Lehmann's and Ritz's bounds from two functions for a Coulomb-plus-quadratic potential in two dimensions

(a) A particle in two dimensions has H = −∇² + V with V = r²/2 − 10/r (ħ²/2m = 1). E₀ < E₁ < … are its levels with angular momentum ℓ = 1. Enclose E₀ and E₁ with 2 × 2 matrices.
(b) As in (a), with ℓ = 3.

Bounds, including those on roots, are rounded outwards (lower ones down, upper ones up). Percentage gaps come from the rounded numbers as printed.

(a) Writing ψ = re^(iθ)f(r) makes f a radial function in 4 dimensions, with ∇²f = f″ + 3f′/r and weight r³.

The Coulomb potential V₀ = −15/r has levels eₙ = −225/(2n + 3)². Since
  r(V − V₀ − 30/7) = r³/2 − 30r/7 + 5 = (1/2)r(r − 2)² + 2(r − 11/7)² + 3/49 ≥ 0
min–max gives E₂ ≥ −225/49 + 30/7 = −15/49 > −1/3.

Put K = H + 1/3, and take χ₁ = φ = e^(−2r) and χ₂ = rφ. Then Kχ₁ = (r²/2 − 11/3 − 4/r)φ and Kχ₂ = (r³/2 − 11r/3 − 3/r)φ. Averaging over the normalized φ², ⟨rⁿ⁺¹⟩/⟨rⁿ⟩ = (n + 4)/4, so ⟨1/r²⟩ = 8/3, ⟨1/r⟩ = 4/3, ⟨r⟩ = 1, ⟨r²⟩ = 5/4, ⟨r³⟩ = 15/8, ⟨r⁴⟩ = 105/32, ⟨r⁵⟩ = 105/16 and ⟨r⁶⟩ = 945/64. Then
  A₁₁ = (χ₁, Kχ₁) = ⟨r²/2 − 11/3 − 4/r⟩ = 5/8 − 11/3 − 16/3 = −67/8
  A₁₂ = (χ₁, Kχ₂) = ⟨r³/2 − 11r/3 − 3/r⟩ = 15/16 − 11/3 − 4 = −323/48
  A₂₂ = (χ₂, Kχ₂) = ⟨r⁴/2 − 11r²/3 − 3⟩ = 105/64 − 55/12 − 3 = −1141/192
  B₁₁ = (Kχ₁, Kχ₁) = ⟨r⁴/4 − 11r²/3 − 4r + 121/9 + 88/(3r) + 16/r²⟩ = 105/128 − 55/12 − 4 + 121/9 + 352/9 + 128/3 = 100753/1152
  B₁₂ = (Kχ₁, Kχ₂) = ⟨r⁵/4 − 11r³/3 − 2r² + 215r/18 + 44/3 + 11/r + 12/r²⟩ = 105/64 − 55/8 − 5/2 + 215/18 + 44/3 + 44/3 + 32 = 37753/576
  B₂₂ = (Kχ₂, Kχ₂) = ⟨r⁶/4 − 11r⁴/3 + 94r²/9 + 22 + 9/r²⟩ = 945/256 − 385/32 + 235/18 + 22 + 24 = 116849/2304
and the overlaps are S = [[1, 1], [1, 5/4]]. A is negative definite, with determinant 20683/4608.

Write E = −1/3 − s. Ritz's det(A + sS) = 0 is 1152s² − 13608s + 20683 = 0, with roots of at least 481/48 and 43/24. Lehmann's det(B + sA) = 0 is 3971136s² − 55193060s + 123525075 = 0, with roots of at most 11.1 and 2.81. The latter is Ritz's method for 1/K on the vectors Kχ, and gives lower bounds on E₀ and E₁, since K has no third negative level.

So −11.44 ≤ E₀ ≤ −10.35 and −3.15 ≤ E₁ ≤ −2.12, gaps of 13% and 12% of the numerical spacing. The uncertified numerical values are −10.893 and −2.533.

(b) Writing ψ = r³e^(3iθ)f(r) makes f a radial function in 8 dimensions, with ∇²f = f″ + 7f′/r and weight r⁷.

The isotonic potential V₀ = 49r²/100 − 176/(25r²) has levels eₙ = (7/10)(4n + 24/5). Since
  r²(V − V₀ + 18/5) = r⁴/100 + 18r²/5 − 10r + 176/25 = (625/176)(r − 176/125)² + r⁴/100 + 43r²/880 ≥ 0
min–max gives E₂ ≥ 224/25 − 18/5 = 134/25 > 16/3.

Put K = H − 16/3, and take χ₁ = φ = r^(3/2) e^(−3r) and χ₂ = rφ. Then Kχ₁ = (r²/2 − 43/3 + 20/r − 45/(4r²))φ and Kχ₂ = (r³/2 − 43r/3 + 26 − 85/(4r))φ. Averaging over the normalized φ², ⟨rⁿ⁺¹⟩/⟨rⁿ⟩ = (n + 11)/6, so ⟨1/r⁴⟩ = 9/35, ⟨1/r³⟩ = 3/10, ⟨1/r²⟩ = 2/5, ⟨1/r⟩ = 3/5, ⟨r⟩ = 11/6, ⟨r²⟩ = 11/3, ⟨r³⟩ = 143/18, ⟨r⁴⟩ = 1001/54, ⟨r⁵⟩ = 5005/108 and ⟨r⁶⟩ = 10010/81. Then
  A₁₁ = (χ₁, Kχ₁) = ⟨r²/2 − 43/3 + 20/r − 45/(4r²)⟩ = 11/6 − 43/3 + 12 − 9/2 = −5
  A₁₂ = (χ₁, Kχ₂) = ⟨r³/2 − 43r/3 + 26 − 85/(4r)⟩ = 143/36 − 473/18 + 26 − 51/4 = −163/18
  A₂₂ = (χ₂, Kχ₂) = ⟨r⁴/2 − 43r²/3 + 26r − 85/4⟩ = 1001/108 − 473/9 + 143/3 − 85/4 = −911/54
  B₁₁ = (Kχ₁, Kχ₁) = ⟨r⁴/4 − 43r²/3 + 20r + 6991/36 − 1720/(3r) + 1445/(2r²) − 450/r³ + 2025/(16r⁴)⟩ = 1001/216 − 473/9 + 110/3 + 6991/36 − 344 + 289 − 135 + 3645/112 = 77065/3024
  B₁₂ = (Kχ₁, Kχ₂) = ⟨r⁵/4 − 43r³/3 + 23r² + 6811r/36 − 1978/3 + 5915/(6r) − 1435/(2r²) + 3825/(16r³)⟩ = 5005/432 − 6149/54 + 253/3 + 74921/216 − 1978/3 + 1183/2 − 287 + 2295/32 = 39563/864
  B₂₂ = (Kχ₂, Kχ₂) = ⟨r⁶/4 − 43r⁴/3 + 26r³ + 6631r²/36 − 2236r/3 + 7711/6 − 1105/r + 7225/(16r²)⟩ = 5005/162 − 43043/162 + 1859/9 + 72941/108 − 12298/9 + 7711/6 − 663 + 1445/8 = 54095/648
and the overlaps are S = [[1, 11/6], [11/6, 11/3]]. A is negative definite, with determinant 761/324.

Write E = 16/3 − s. Ritz's det(A + sS) = 0 is 99s² − 648s + 761 = 0, with roots of at least 5.011 and 1.533. Lehmann's det(B + sA) = 0 is 36820224s² − 282409536s + 480799051 = 0, with roots of at most 5.12 and 2.551.

So 0.213 ≤ E₀ ≤ 0.323 and 2.782 ≤ E₁ ≤ 3.801, gaps of 3.3% and 30% of the numerical spacing. The uncertified numerical values are 0.3007 and 3.6751.